Ground state of 14 particles with the Yukawa repulsion exp(−r)/r on a sphere under gravity

14 identical classical particles lie on the sphere ρ² + z² = 1, each with the energy U = (1 + z) (ρ is the distance from the z axis). Each of the 91 pairs adds v = exp(−r)/r, with r the straight-line distance. Enclose the lowest energy E₀ over all configurations.

Bounds are rounded outwards (lower ones down, upper ones up). Gaps come from the printed bounds.

The tangent in r² at r = 1.47 gives v ≥ 0.34958 − 0.089393r² (rounded outwards). All points lie in a ball of squared radius 1, so Σ_pairs r² ≤ 196, while U ≥ 0, and E₀ ≥ 14.2.

The best of 600 numerical descents (point group C6v), with its particles grouped by place on the meridian, and with distances and energies from the unrounded positions:
particles | ρ | z | azimuths φ (°) | nearest r | ΣU | Σv within
1 | 0 | 1 | – | 1.232 | 2.00000 | 0
6 | 0.971 | 0.241 | 0 60 120 180 240 300 | 0.968 | 7.44318 | 3.22793
6 | 0.803 | −0.596 | 30 90 150 210 270 330 | 0.803 | 2.42533 | 4.79404
1 | 0 | −1 | – | 0.899 | 0 | 0
Pairs between rows add 1.41949 (1 with 2), 0.56271 (1 with 3), 0.06767 (1 with 4), 7.39595 (2 with 3), 0.78842 (2 with 4), 2.71543 (3 with 4). The total, verified and rounded up, gives E₀ ≤ 32.841.

Let K(x, x′) = Σ_m K_m(s, s′) cos m(φ − φ′), s being the place on the meridian. If each K_m is a positive semidefinite form in a few functions of s, then Σ_ij K, with i = j included, is a sum of squares. Subtracting it and sharing the one-body terms among the pairs gives E₀ ≥ 91 min [v − 2K(x, x′) + W(x) + W(x′)] with W = [U − K(x, x)]/13. With functions adapted to the trial configuration above, a semidefinite program picks K at sampled positions, and the minimum is then bounded rigorously on small cells that cover all positions. Its dual, the relaxed optimum, is a pair distribution that no configuration need have. The table gives its (uncertified) particle count and mean z in zones cut midway between the rows above. Gaps are relative to 14a|v′(a)| = 11.4, with a = 0.933 the median nearest distance.
functions for m = 0, 1, … | relaxed optimum | lower bound | gap | seconds
4 2 1 | 0.41 at 0.97, 5.65 at 0.16, 4.67 at −0.34, 3.27 at −0.99 | 29.41 | 30% | 6.5
5 3 2 1 | 0.52 at 0.86, 5.38 at 0.27, 7.65 at −0.56, 0.45 at −0.96 | 31.60 | 11% | 8.3
7 5 3 3 2 1 | 1.15 at 0.84, 5.47 at 0.2, 6.43 at −0.57, 0.95 at −0.92 | 32.498 | 3.0% | 7.5
10 7 6 5 4 3 3 2 | 0.74 at 0.85, 6.09 at 0.27, 6.39 at −0.56, 0.78 at −0.97 | 32.780 | 0.54% | 9.2
13 10 9 8 7 6 5 4 3 3 2 1 | 0.68 at 0.89, 5.99 at 0.28, 6.15 at −0.53, 1.18 at −0.93 | 32.791 | 0.44% | 12

A harmonic costs nothing on a thin ring where its own sum vanishes. On the trial's first row of 6, the unrounded angles give Σ_ij cos m(φ − φ′) = 0, 0, 0, 0, 0, 36, 0, 0, 0, 0, 0 for m = 1 to 11. Of the best kernel's gap of 0.050 (with shares from unrounded values), 27% is the trial's Σ_ij K, led by m = 0 (26%). Passing from sampled positions to whole cells loses 17%, and the rest is pairs above the minimum.

The number n of particles with z > cos(7π/32) ≈ 0.773 is 1 in the trial and 0.86 in the best kernel's relaxed optimum. Adding up the table's zones by their means would give 0.68, but the cut runs through a zone. Once n is fixed, pairs with two, one or no particles there can have separate minima. For n = 1 a new kernel gives 13 × 0.3604 + 78 × 0.360346 ≥ 32.792. One more kernel is made for n = 0 and one for n = 2 to 14 together (37 s in all), and each n takes the best bound from any kernel, the earlier ones included:
n | E, at least
0 | 32.793
1 | 32.792
2 | 32.795
3 | 32.809
4 | 32.822
5 | 32.834
6 to 14 | 32.846
Bounds above 32.841 rule out all but n = 0 to 5 for a ground state. In all, 32.792 ≤ E₀ ≤ 32.841, a gap of 0.43% against the tangent's 164%.